Order of two Bloch levels at Γ in a tetragonal lattice with space group P4₁2₁2

A particle in the infinite continuum has H = −∇² + V, with

V = 0.5 C₁ − 0.3 C₂
C₁ = sin x cos z + sin x sin z + sin y cos z − sin y sin z
C₂ = sin 2x cos z − sin 2x sin z + sin 2y cos z + sin 2y sin z

The coordinates are the phases bᵢ·r of the cell's reciprocal basis, so ∇² = ∂x² + ∂y² + 0.75∂z², with energies in units of ħ²b₁²/2m. Reciprocal vectors G = (h, j, l) have integer entries, and |G|² = h² + j² + 0.75l².

At Bloch vector k = (0, 0, 0), sector A is odd under (x, y, z) → (−x + π, y + π, −z + π/2) and (−y, −x, −z + π). Sector B is even under (−y, −x, −z + π), and odd under (y + π, −x + π, z + 3π/2). Bound their lowest levels, E_A and E_B, and Δ = E_B − E_A.

Bounds are rounded outwards (lower ones down, upper ones up). Percentages, and bounds on Δ for this V, come from the printed numbers.

Term by term V ≥ −(0.5×4 + 0.3×4) = −3.2, and subdividing the cell proves V ≥ v = −1.39.

Sector A has symmetrized waves of kinetic energy 1, 1.75, 2.75, …, of which 15 are needed.

function | kinetic energy t | mean square
f₁ = cos x − cos y | 1 | 1
f₂ = sin x cos z − sin x sin z − sin y cos z − sin y sin z | 1.75 | 1
f₃ = sin(x + y) sin z + sin(x − y) cos z | 2.75 | 1/2
f₄ = cos x sin 2z + cos y sin 2z | 4 | 1/2
f₅ = sin 2x cos z + sin 2x sin z − sin 2y cos z + sin 2y sin z | 4.75 | 1
f₆ = cos 2x cos y − cos x cos 2y | 5 | 1/2
f₇ = sin x sin y sin 2z | 5 | 1/8
f₈ = sin(2x + y) sin z − sin(2x − y) cos z + sin(x + 2y) sin z − sin(x − 2y) cos z | 5.75 | 1
f₉ = sin(2x + y) cos z − sin(2x − y) sin z − sin(x + 2y) cos z + sin(x − 2y) sin z | 5.75 | 1
f₁₀ = sin 2x sin y cos 2z − sin x sin 2y cos 2z | 8 | 1/4
f₁₁ = cos 2x cos y sin 2z + cos x cos 2y sin 2z | 8 | 1/4
f₁₂ = sin 3x cos z − sin 3x sin z − sin 3y cos z − sin 3y sin z | 9.75 | 1
f₁₃ = sin 3x sin y − sin x sin 3y | 10 | 1/2
f₁₄ = cos 3x cos y cos 2z − cos x cos 3y cos 2z | 13 | 1/4
f₁₅ = sin 3x sin y sin 2z + sin x sin 3y sin 2z | 13 | 1/4

C₁f₁ = −f₃ + (1/2) f₅
C₂f₁ = (1/2) f₂ + (1/2) f₈ − (1/2) f₉ + (1/2) f₁₂
Vf₁ = −0.15 f₂ − 0.5 f₃ + 0.25 f₅ − 0.15 f₈ + 0.15 f₉ − 0.15 f₁₂
C₁f₃ = −(1/2) f₁ + (1/2) f₄ − (1/2) f₆ − (1/2) f₁₀ − (1/2) f₁₁
C₂f₃ = f₇ − (1/2) f₁₃ − (1/2) f₁₄ + (1/2) f₁₅
Vf₃ = −0.25 f₁ + 0.25 f₄ − 0.25 f₆ − 0.3 f₇ − 0.25 f₁₀ − 0.25 f₁₁ + 0.15 f₁₃ + 0.15 f₁₄ − 0.15 f₁₅

So f₁ has energy θ = 1, and squared couplings (after normalization) w₂ = 0.15² = 0.0225, w₃ = 0.5²/2 = 0.125, w₅ = 0.25² = 0.0625, w₈ = 0.15² = 0.0225, w₉ = 0.15² = 0.0225 and w₁₂ = 0.15² = 0.0225. Orthogonal to f₁ and f₃, H ≥ t + v ≥ 1.75 − 1.39 = 0.36. So E = 0.321 is a lower bound if the Schur complement of H − E on f₁ and f₃ is nonnegative. Each other function lowers that by at most the product of its couplings over t + v − E, which leaves [[a, b], [b, c]], with
a = 0.679 − 0.0225/0.039 − 0.0625/3.039 − 0.045/4.039 − 0.0225/8.039 ≥ 0.0675
c = 1.2145 − 0.03125/2.289 − 0.0425/3.289 − 0.03125/6.289 − 0.01125/8.289 − 0.01125/11.289 ≥ 1.1806
b = −0.25
As a > 0 and ac ≥ b², E_A ≥ 0.321. From above, f₁ + u f₃ has energy (1 − 0.5 u + 1.375 u²)/(1 + 0.5 u²), and u = 0.27 gives E_A ≤ 0.932.

Sector B starts at t = 1, 1.75, 2, …, of which 16 are needed.

function | t | mean square
g₁ = cos x + cos y | 1 | 1
g₂ = sin x cos z − sin x sin z + sin y cos z + sin y sin z | 1.75 | 1
g₃ = sin x sin y | 2 | 1/4
g₄ = sin(x + y) cos z + sin(x − y) sin z | 2.75 | 1/2
g₅ = cos x sin 2z − cos y sin 2z | 4 | 1/2
g₆ = sin 2x cos z + sin 2x sin z + sin 2y cos z − sin 2y sin z | 4.75 | 1
g₇ = cos 2x cos y + cos x cos 2y | 5 | 1/2
g₈ = cos x cos y cos 2z | 5 | 1/8
g₉ = sin(2x + y) sin z − sin(2x − y) cos z − sin(x + 2y) sin z + sin(x − 2y) cos z | 5.75 | 1
g₁₀ = sin(2x + y) cos z − sin(2x − y) sin z + sin(x + 2y) cos z − sin(x − 2y) sin z | 5.75 | 1
g₁₁ = sin 2x sin y cos 2z + sin x sin 2y cos 2z | 8 | 1/4
g₁₂ = cos 2x cos y sin 2z − cos x cos 2y sin 2z | 8 | 1/4
g₁₃ = sin 3x cos z − sin 3x sin z + sin 3y cos z + sin 3y sin z | 9.75 | 1
g₁₄ = sin 3x sin y + sin x sin 3y | 10 | 1/2
g₁₅ = cos 3x cos y cos 2z + cos x cos 3y cos 2z | 13 | 1/4
g₁₆ = sin 3x sin y sin 2z − sin x sin 3y sin 2z | 13 | 1/4

C₁g₁ = g₄ + (1/2) g₆
C₂g₁ = (1/2) g₂ − (1/2) g₉ + (1/2) g₁₀ + (1/2) g₁₃
Vg₁ = −0.15 g₂ + 0.5 g₄ + 0.25 g₆ + 0.15 g₉ − 0.15 g₁₀ − 0.15 g₁₃
C₁g₄ = (1/2) g₁ − (1/2) g₅ − (1/2) g₇ + (1/2) g₁₁ − (1/2) g₁₂
C₂g₄ = g₃ + g₈ + (1/2) g₁₄ − (1/2) g₁₅ − (1/2) g₁₆
Vg₄ = 0.25 g₁ − 0.3 g₃ − 0.25 g₅ − 0.25 g₇ − 0.3 g₈ + 0.25 g₁₁ − 0.25 g₁₂ − 0.15 g₁₄ + 0.15 g₁₅ + 0.15 g₁₆

Here θ = 1, and w₂ = 0.15² = 0.0225, w₄ = 0.5²/2 = 0.125, w₆ = 0.25² = 0.0625, w₉ = 0.15² = 0.0225, w₁₀ = 0.15² = 0.0225 and w₁₃ = 0.15² = 0.0225. Keeping g₁ and g₄, with E = 0.321 below 1.75 − 1.39:
a = 0.679 − 0.0225/0.039 − 0.0625/3.039 − 0.045/4.039 − 0.0225/8.039 ≥ 0.0675
c = 1.2145 − 0.0225/0.289 − 0.03125/2.289 − 0.0425/3.289 − 0.03125/6.289 − 0.01125/8.289 − 0.01125/11.289 ≥ 1.1027
b = 0.25
As a > 0 and ac ≥ b², E_B ≥ 0.321. From above, g₁ + u g₄ has energy (1 + 0.5 u + 1.375 u²)/(1 + 0.5 u²), and u = −0.27 gives E_B ≤ 0.932.

So far −0.611 ≤ Δ ≤ 0.611, which leaves the order open. Now let P project on a sector's n functions of least kinetic energy, listed above or not. Ritz's upper bound ignores the rest. Schur's lower bound keeps the couplings to them, but lowers V to −1.39 among them. Aronszajn's lowers W = V + 1.39 ≥ 0 to WP(PWP)⁻¹PW, and also bounds the second level, which Temple's inequality needs.

sector | n | Ritz (upper) | Schur | Aronszajn | Temple | (upper − best lower)/splitting | time
A | 1 | 1.00 | 0.31 | 0.33 | no bound | 2844% | 4 ms
A | 3 | 0.906 | 0.860 | 0.862 | 0.726 | 187% | 5 ms
A | 7 | 0.888 | 0.871 | 0.871 | 0.804 | 72% | 4 ms
A | 16 | 0.8781 | 0.8749 | 0.8749 | 0.8496 | 14% | 5 ms
A | 38 | 0.875348 | 0.875336 | 0.875336 | 0.875133 | 0.051% | 9 ms
A | 84 | 0.87533749 | 0.87533734 | 0.87533734 | 0.87533340 | 0.00064% | 23 ms
B | 1 | 1.00 | 0.31 | 0.33 | no bound | 2844% | 6 ms
B | 3 | 0.96 | 0.70 | 0.74 | −0.08 | 934% | 5 ms
B | 7 | 0.867 | 0.847 | 0.848 | 0.686 | 81% | 5 ms
B | 16 | 0.8549 | 0.8513 | 0.8513 | 0.7982 | 15% | 6 ms
B | 36 | 0.851798 | 0.851781 | 0.851781 | 0.851241 | 0.072% | 11 ms
B | 81 | 0.85178259 | 0.85178240 | 0.85178240 | 0.85177292 | 0.00081% | 20 ms

Hence −0.02355509 ≤ Δ ≤ −0.02355475, and B is lower. Among all the levels at this k (uncertified), E_A is band 5 and E_B is band 4.

First-order perturbation theory gives Δ = 0, missing the splitting. Second order gives 1 − 0.0225/0.75 − 0.125/1.75 − 0.0625/3.75 − 0.045/4.75 − 0.0225/8.75 ≈ 0.8699 for A, which is provably too low, by about 23% of |Δ|. For B it gives 1 − 0.0225/0.75 − 0.125/1.75 − 0.0625/3.75 − 0.045/4.75 − 0.0225/8.75 ≈ 0.8699, which is provably too high, by about 77% of |Δ|.

By Hellmann–Feynman, ⟨C⟩ is a level's slope in that term's amplitude. Every term has mean 0 in f₁ and g₁. The means in the converged states are uncertified.

term | mean in state A | in state B
C₁ | −0.33 | −0.44
C₂ | 0.25 | 0.38

Removing any one term leaves a proved |Δ| ≤ 0.000001.